The one-dimensional soft-Coulomb model of [He–H–H]²⁺

Two electrons on a continuous line repel by w(r) = 1/√(r² + 1), in atomic units. Fixed nuclei of charges 2, 1 and 1 at x = −3.5, 0.5 and 3.5 attract each with v(x) = −2/√((x + 3.5)² + 1) − 1/√((x − 0.5)² + 1) − 1/√((x − 3.5)² + 1). E is the lowest singlet, and E′ the second singlet. Nuclear repulsion is not included.

Bounds, including those on v, orbital energies and Onsager's cost, are rounded outwards (lower ones down, upper ones up). Tabulated gaps and the percentage recovered come from the printed numbers.

Cutting the line at ±11 with Neumann conditions can only lower E, and v ≥ −0.420 outside. With one or two electrons out there, their repulsion dropped and the rest bounded as below, the energy is at least −1.890 − 0.420 = −2.310 or −2 × 0.420 = −0.840. So a lower bound for |x| < 11 holds on the whole line, up to −2.310.

At the nuclei, v(−3.5) = −2 − 1/√17 − 1/√50 = −2.384, v(0.5) = −2/√17 − 1 − 1/√10 = −1.801 and v(3.5) = −2/√50 − 1/√10 − 1 = −1.599. Inside the cuts, orbitals 1 to 4 have energies of at least −1.890, −1.538, −1.291, −1.098. Dropping w gives E ≥ −2 × 1.890 = −3.780.

Onsager: w is positive definite, so the two electrons with countercharges 1, 0.5 and 0.2 at −3.5, 0.5 and 3.5 have energy ≥ 0, self-terms included. In place of their repulsion, v becomes −1/√((x + 3.5)² + 1) − 0.5/√((x − 0.5)² + 1) − 0.8/√((x − 3.5)² + 1), at a cost of ½(2 + 1² + 0.5² + 0.2²)w(0) + 0.1w(3) + 0.5w(4) + 0.2w(7) ≤ 1.827. The new levels inside the cuts give E ≥ −2 × 0.942 − 1.827 = −3.711, recovering 12% of w's effect (about 0.581).

A preliminary trial state gives E ≤ −3.19. Bazley's inequality w ≥ P[P(w + c)⁻¹P]⁻¹P − c holds for any projection P and shift c > 0. If P keeps the orbital products with energy under the cutoff −3.19 + c, all others stay at or above −3.19, and a finite matrix gives the bound. For the orbitals (1,1) alone, ⟨w⟩ ≈ 0.737 would become 1/1.1374 − 0.2 ≈ 0.679 at c = 0.2. The cutoff −2.99 keeps (1,1), (1,2), (1,3) and (2,2), where 1/(w + 0.2) ≈ [[1.137, −0.161, −0.039, −0.054], [−0.161, 2.114, −0.443, 0.215], [−0.039, −0.443, 2.187, −0.039], [−0.054, 0.215, −0.039, 1.418]]. From unrounded entries and orbital energies, H becomes [[−3.0878, 0.0720, 0.0311, 0.0238], [0.0720, −3.1203, 0.1029, −0.0714], [0.0311, 0.1029, −2.9020, −0.0012], [0.0238, −0.0714, −0.0012, −2.5591]], which gives −3.202. The best trial state's main configurations in the first eight orbitals have these uncertified weights.
orbitals | energy | in that matrix's lowest state | in the best trial state
(1,2) | −1.890 − 1.538 = −3.428 | 0.6940 | 0.7142
(1,1) | −2 × 1.890 = −3.780 | 0.2385 | 0.2090
(1,3) | −1.890 − 1.291 = −3.181 | 0.0553 | 0.0596
(2,2) | −2 × 1.538 = −3.076 | 0.0122 | 0.0118
(2,3) | −1.538 − 1.291 = −2.829 | left out | 0.0027
(2,4) | −1.538 − 1.098 = −2.636 | left out | 0.0011
(1,4) | −1.890 − 1.098 = −2.988 | left out | 0.0009
all others | – | under 0.0005 | 0.0007

Rayleigh–Ritz with walls at ±11 gives upper bounds, and gaps are relative to w's effect, 0.581.
c | cutoff | Neumann states | lower | upper | gap | time
0.2 | −2.99 | 4 | −3.2011 | −3.1941 | 1.2% | 20 ms
0.7 | −2.49 | 10 | −3.19895 | −3.19797 | 0.17% | 20 ms
1.5 | −1.69 | 30 | −3.19869 | −3.19848 | 0.036% | 30 ms
3 | −0.19 | 89 | −3.198628 | −3.198586 | 0.0072% | 30 ms
10 | 6.81 | 374 | −3.1986163 | −3.1986149 | 0.00024% | 0.13 s
So −3.1986163 ≤ E ≤ −3.1986149. Even without w, the enclosures of the orbital energies would leave a gap of 5.6×10⁻⁷. The trial state has ⟨w⟩ ≈ 0.280 and largest natural occupations 1.505, 0.491, 0.004, under 0.001, with 1.087, 0.648 and 0.265 electrons nearest to x = −3.5, 0.5 and 3.5.

The same method encloses the other state.
state | bound without w (inside the cuts) | main orbitals and weight | lower | upper | minus E
second singlet | −3.428 | (1,1), 66% | −3.0591182 | −3.0591118 | [0.1394967, 0.1395045]

Moving the three nuclei gives:
spacings | nuclear repulsion | that plus E | E′ − E
3, 2 | w(2) + 2w(3) + 2w(5) = 1.4719 | [−2.11078, −2.11077] | [0.24826, 0.24829]
3.5, 2.5 | w(2.5) + 2w(3.5) + 2w(6) = 1.2496 | [−2.11726, −2.11724] | [0.18338, 0.18340]
4, 3 | w(3) + 2w(4) + 2w(7) = 1.08414173 | [−2.1144746, −2.1144731] | [0.1394967, 0.1395045]
4.5, 3.5 | w(3.5) + 2w(4.5) + 2w(8) = 0.9567 | [−2.10795, −2.10794] | [0.10655, 0.10657]
5.5, 4.5 | w(4.5) + 2w(5.5) + 2w(10) = 0.7737 | [−2.09541, −2.09539] | [0.05721, 0.05725]
So along this path the total has a local minimum between (3, 2) and (4, 3).